Sharing the kinetic energy among the terms of the potential √r + r² in two dimensions

In the continuum in two dimensions, H = −∇² + V(r) (ħ = 1, mass ½), with V(r) = √r + r². Bound the lowest level E for |m| = 1, |m| = 2 and |m| = 4 by splitting H into two one-term problems. Errors, in brackets, are relative to the kinetic energy.

Bounds are rounded outwards (lower ones down, upper ones up), and the scaled levels ε are rounded down. Errors come from the printed numbers.

Give each term a share x of T = −∇². The lowest level of a sum is at least the sum of the lowest levels, which by scaling are x^(1/5) ε for √r and √x ε for r². Each ε is the level for coefficients of unit size. It depends on λ, where the centrifugal term is (λ² − ¼)/r². For r², ε = 2 + 2λ. Validated node counts bound ε from below in the other cases. The best shares make ⟨T⟩ equal in the pieces' own ground states. Next, λ²/r² can have its own shares y, so that a piece's kinetic part is proportional to x(−d²/dr² − 1/(4r²)) + yλ²/r², and its own λ is λ√(y/x). The best y make the pieces agree on ⟨1/r²⟩ too. Moments are uncertified, as is a piece's slack, which is its energy in the true state minus its lowest level. Errors are measured from the middle of the true level's interval.

For |m| = 1, λ = 1, and the true level has 5.122609 < E < 5.122610, ⟨T⟩ ≈ 2.14 and ⟨1/r²⟩ ≈ 1.09. With ε = 2.08626 and 4, equal shares give 1.816 + 2.828, or E ≥ 4.64 (23%), and ⟨T⟩ ≈ 0.726 and 2.83. Shares 0.129 and 0.871 give 1.38512 + 3.73310, or E ≥ 5.1182 (0.21%), with ⟨T⟩ ≈ 2.15 and 2.14, and ⟨1/r²⟩ ≈ 1.19 and 1.07. With both kinds of share:
term | x | y | own λ | ε | level | ⟨1/r²⟩ | share of slack
√r | 0.11 | 0.152 | 1.1755 | 2.16505 | 1.39234 | 1.09 | 90%
r² | 0.89 | 0.848 | 0.97612 | 3.95223 | 3.72853 | 1.09 | 10%
This sums to E ≥ 5.1208 (0.085%), so y removes 59% of the error. The radial function r exp(−½(r/b)²) has ⟨H⟩ ≈ 2/b² + 1.133003√b + 2b². At b = 0.966 that is 2.143264 + 1.113575 + 1.866312, so E ≤ 5.12316 (0.026%). The radial function r exp(−½(r/b)^1.9) has ⟨H⟩ ≈ 1.807005/b² + 1.160092√b + 2.2159347b². At b = 0.918 that is 2.144243 + 1.111511 + 1.867421, so E ≤ 5.12318 (0.027%).

For |m| = 2, λ = 2, and the true level has 7.265947 < E < 7.265948, ⟨T⟩ ≈ 3.16 and ⟨1/r²⟩ ≈ 0.530. With ε = 2.48857 and 6, equal shares give 2.166 + 4.243, or E ≥ 6.40 (27%), and ⟨T⟩ ≈ 0.867 and 4.24. Shares 0.0992 and 0.9008 give 1.56766 + 5.69463, or E ≥ 7.2622 (0.12%), with ⟨T⟩ ≈ 3.16 and 3.16, and ⟨1/r²⟩ ≈ 0.564 and 0.527. With both kinds of share:
term | x | y | own λ | ε | level | ⟨1/r²⟩
√r | 0.074 | 0.112 | 2.4605 | 2.64479 | 1.571222 | 0.529
r² | 0.926 | 0.888 | 1.9585 | 5.91706 | 5.693921 | 0.531
This sums to E ≥ 7.26514 (0.026%), so y removes 78% of the error. The radial function r² exp(−½(r/b)²) has ⟨H⟩ ≈ 3/b² + 1.274628√b + 3b². At b = 0.974 that is 3.162302 + 1.257949 + 2.846028, so E ≤ 7.26628 (0.011%).

For |m| = 4, λ = 4, and the true level has 11.460316 < E < 11.460317, ⟨T⟩ ≈ 5.19 and ⟨1/r²⟩ ≈ 0.260. With ε = 3.08742 and 10, equal shares give 2.688 + 7.071, or E ≥ 9.75 (33%), and ⟨T⟩ ≈ 1.08 and 7.07. Shares 0.07 and 0.93 give 1.81391 + 9.64365, or E ≥ 11.4575 (0.054%), with ⟨T⟩ ≈ 5.18 and 5.18, and ⟨1/r²⟩ ≈ 0.270 and 0.259. With both kinds of share:
term | x | y | own λ | ε | level | ⟨1/r²⟩
√r | 0.049 | 0.0753 | 4.9586 | 3.32083 | 1.816711 | 0.260
r² | 0.951 | 0.9247 | 3.9443 | 9.8886 | 9.643286 | 0.260
This sums to E ≥ 11.45999 (0.0063%), so y removes 88% of the error. The radial function r⁴ exp(−½(r/b)²) has ⟨H⟩ ≈ 5/b² + 1.46715√b + 5b². At b = 0.982 that is 5.184979 + 1.453886 + 4.821620, so E ≤ 11.46049 (0.0033%).